Choosing moments to bound the energy of a C₁₂H₁₂ hydrocarbon with one hexagon in the Hubbard model

The molecule is C₁₂H₁₂, with the SMILES C=CC1=CC=C(C=C)C(=C)C1=C. Its 12 carbons, numbered in that order, have one π orbital each, and the 12 bonds are 1–2–…–8, 9–10, 11–12, 3–11, 6–9 and 9–11. The Hamiltonian is H = −Σ tᵢⱼhᵢⱼ + U Σ nᵢ↑nᵢ↓, where hᵢⱼ = Σσ (c†ᵢσ cⱼσ + h.c.) hops along a bond. The hopping tᵢⱼ is 0.9 on 2–3, 3–11, 4–5, 6–7, 6–9 and 9–11, and 1.1 on the other bonds, with U = 4.

E₀ is the lowest energy of this finite lattice model with 12 π electrons. Which of eight families of constraints raise a lower bound on it most?

Bounds are rounded outwards (lower ones down, upper ones up), and in the table of candidates, shares between 1.5% and 2% are rounded down. Unless stated otherwise, gaps and percentages come from the printed numbers.

The Hückel levels are ±2.284, ±1.705, ±1.415, ±1.041, ±0.887 and ±0.348, so 12 free electrons close a shell below a gap of 0.696, at a total of −15.36. With the interaction, the best determinant found, which breaks spin symmetry with |n↑ − n↓| up to 0.85, gives E₀ ≤ −5.643, and a Lanczos vector of spin 0 over 853,776 determinants gives E₀ ≤ −7.200. Their difference, 1.557, serves as the correlation energy.

A ground state makes the matrix ⟨A†B⟩ positive semidefinite for A, B in any list of operators, and has ⟨A†(Σnᵢ − 12)⟩ = 0, so the least ⟨H⟩ under these conditions is a lower bound. The first list has 1, cᵢσ, nᵢ, nᵢ↑nᵢ↓, cᵢ↑cᵢ↓, the spins Sᵢ and their adjoints. Averaging over spin rotations, particle–hole conjugation and the symmetry (1↔8, 2↔7, 3↔6, 4↔5, 9↔11, 10↔12) leaves 171 unknown moments, and the bound is −15.362, which up to rounding is no better than dropping the interaction. No state has the optimal moments found. They make atom 2 empty, single and double with probabilities p₀ = 0.000, p₁ = 1.000 and p₂ = 0.000, for which Cauchy–Schwarz limits √(⟨h₁₂⟩² + ⟨h₂₃⟩²) to √(8p₁)(√p₀ + √p₂) = 0.00, yet they have √(1.837² + 0.760²) = 1.99.

At atom 3 the equations of motion are
  [c₃↑, H] = −0.9c₂↑ − 1.1c₄↑ − 0.9c₁₁↑ + 4n₃↓c₃↑,
  [n₃↓c₃↑, H] = 4n₃↓c₃↑ − 0.9(n₃↓c₂↑ − S⁻₃c₂↓ + c†₂↓c₃↑c₃↓) − 1.1(n₃↓c₄↑ − S⁻₃c₄↓ + c†₄↓c₃↑c₃↓) − 0.9(n₃↓c₁₁↑ − S⁻₃c₁₁↓ + c†₁₁↓c₃↑c₃↓).
They suggest some of these eight candidates, each taken together with adjoints, spin-rotated images and i ↔ j:
- Hubbard operators: nᵢ↓cᵢ↑ on the 12 atoms
- bond hops: c†ᵢσ cⱼσ′ on the 12 bonds
- spin-dressed electrons: Sᶻᵢcⱼ↑ + S⁻ᵢcⱼ↓ on the 12 bonds
- charge-dressed electrons: nᵢcⱼ↑ on the 12 bonds
- electron triples: cᵢ↑cᵢ↓cⱼ↑ on the 12 bonds
- assisted hops: Σσ (nᵢ,−σ − ½)c†ᵢσ cⱼσ on the 12 bonds
- distant spin dressings: Sᶻᵢcₖ↑ + S⁻ᵢcₖ↓ on the 16 pairs i, k two bonds apart
- two-site density matrices: ρ ⪰ 0 on the 12 bonds

Each round tries every candidate left. The table gives the share of the remaining gap that it closes, and the best is kept. A row ends when its family is kept. We stop after six rounds. Figures for sets whose bounds aren't printed use unrounded values.

candidate | round 1 | round 2 | round 3 | round 4 | round 5 | round 6
Hubbard operators | 89%
bond hops | 87% | 3% | 18% | 3% | 3%
spin-dressed electrons | 0% | 59%
charge-dressed electrons | 69% | 21% | 6% | 6%
electron triples | 0% | 0% | 0% | 0% | 0% | 0%
assisted hops | 54% | 0% | 0% | 0% | 0% | 4%
distant spin dressings | 0% | 30% | 49%
two-site density matrices | 46% | 0% | 0% | <0.1% | 1.9% | 3%

round | added | moments | largest block | seconds for the kept set | E₀ ≥ | gap/correlation energy
1 | Hubbard operators | 222 | 12 | 0.03 | −8.085 | 57%
2 | spin-dressed electrons | 405 | 24 | 0.07 | −7.566 | 24%
3 | distant spin dressings | 844 | 40 | 0.3 | −7.386 | 12%
4 | charge-dressed electrons | 1245 | 52 | 0.7 | −7.374 | 11%
5 | bond hops | 1409 | 52 | 1.1 | −7.368 | 11%
6 | assisted hops | 1739 | 52 | 1.8 | −7.361 | 10%

The spin-dressed electrons work together with the Hubbard operators: they raise the bound by under 0.001 in round 1, but by 0.519 in round 2. Once the Hubbard operators are in, the gain from bond hops falls from 7.072 to 0.026. Leaving one family out of the final set multiplies its gap by 2.5 (Hubbard operators), 2.3 (spin-dressed electrons), 1.53 (distant spin dressings), 1.09 (charge-dressed electrons), 1.08 (bond hops) and 1.04 (assisted hops).

Here are some uncertified moments of the optima found, beside the symmetry-averaged trial state's. Spin correlations are left out where the energy needn't fix them yet.

moment | round 1 | round 2 | round 6 | trial state
⟨n₁↑n₁↓⟩ | 0.071 | 0.078 | 0.082 | 0.084
⟨n₂↑n₂↓⟩ | 0.097 | 0.100 | 0.100 | 0.100
⟨n₃↑n₃↓⟩ | 0.103 | 0.111 | 0.115 | 0.117
⟨n₄↑n₄↓⟩ | 0.089 | 0.099 | 0.103 | 0.105
⟨n₉↑n₉↓⟩ | 0.110 | 0.114 | 0.116 | 0.116
⟨h₁₂⟩ | 1.345 | 1.365 | 1.383 | 1.422
⟨h₂₃⟩ | 0.779 | 0.679 | 0.623 | 0.546
⟨h₃₄⟩ | 1.108 | 1.172 | 1.227 | 1.299
⟨h₃,₁₁⟩ | 0.746 | 0.693 | 0.653 | 0.570
⟨h₄₅⟩ | 0.933 | 0.852 | 0.781 | 0.650
⟨S₁·S₂⟩ | – | −0.550 | −0.548 | −0.572
⟨S₂·S₃⟩ | – | −0.212 | −0.138 | −0.099
⟨S₃·S₄⟩ | – | −0.424 | −0.422 | −0.459
⟨S₃·S₁₁⟩ | – | −0.220 | −0.133 | −0.102

The mean occupations per one-electron orbital, each rounded on its own, are:

level | round 1 | round 2 | round 6 | trial state
−2.284 | 1.916 | 1.868 | 1.853 | 1.851
−1.705 | 1.863 | 1.832 | 1.822 | 1.808
−1.415 | 1.817 | 1.799 | 1.795 | 1.785
−1.041 | 1.721 | 1.734 | 1.737 | 1.721
−0.887 | 1.664 | 1.705 | 1.717 | 1.713
−0.348 | 1.329 | 1.465 | 1.514 | 1.578
0.348 | 0.671 | 0.535 | 0.486 | 0.422
0.887 | 0.336 | 0.295 | 0.283 | 0.287
1.041 | 0.279 | 0.266 | 0.263 | 0.279
1.415 | 0.183 | 0.201 | 0.205 | 0.215
1.705 | 0.137 | 0.168 | 0.178 | 0.192
2.284 | 0.084 | 0.132 | 0.147 | 0.149

With the multipliers checked in interval arithmetic, the families kept give −7.361 ≤ E₀ ≤ −7.200. For other values of U, here is the bracket with the first list and Hubbard operators, and the share of it that one more family closes.

U | 1 | 2 | 8 | 16
E₀ ≤ | −12.615 | −10.367 | −4.159 | −2.175
E₀ ≥ | −12.759 | −10.798 | −5.175 | −2.887
bond hops | 0% | 1% | 4% | 2%
spin-dressed electrons | 58% | 59% | 61% | 64%
charge-dressed electrons | 27% | 23% | 21% | 18%
electron triples | 0% | 0% | 0% | 0%
assisted hops | 0% | 0% | 0% | 0%
distant spin dressings | 41% | 37% | 21% | 12%
two-site density matrices | 0% | 0% | 0% | 0%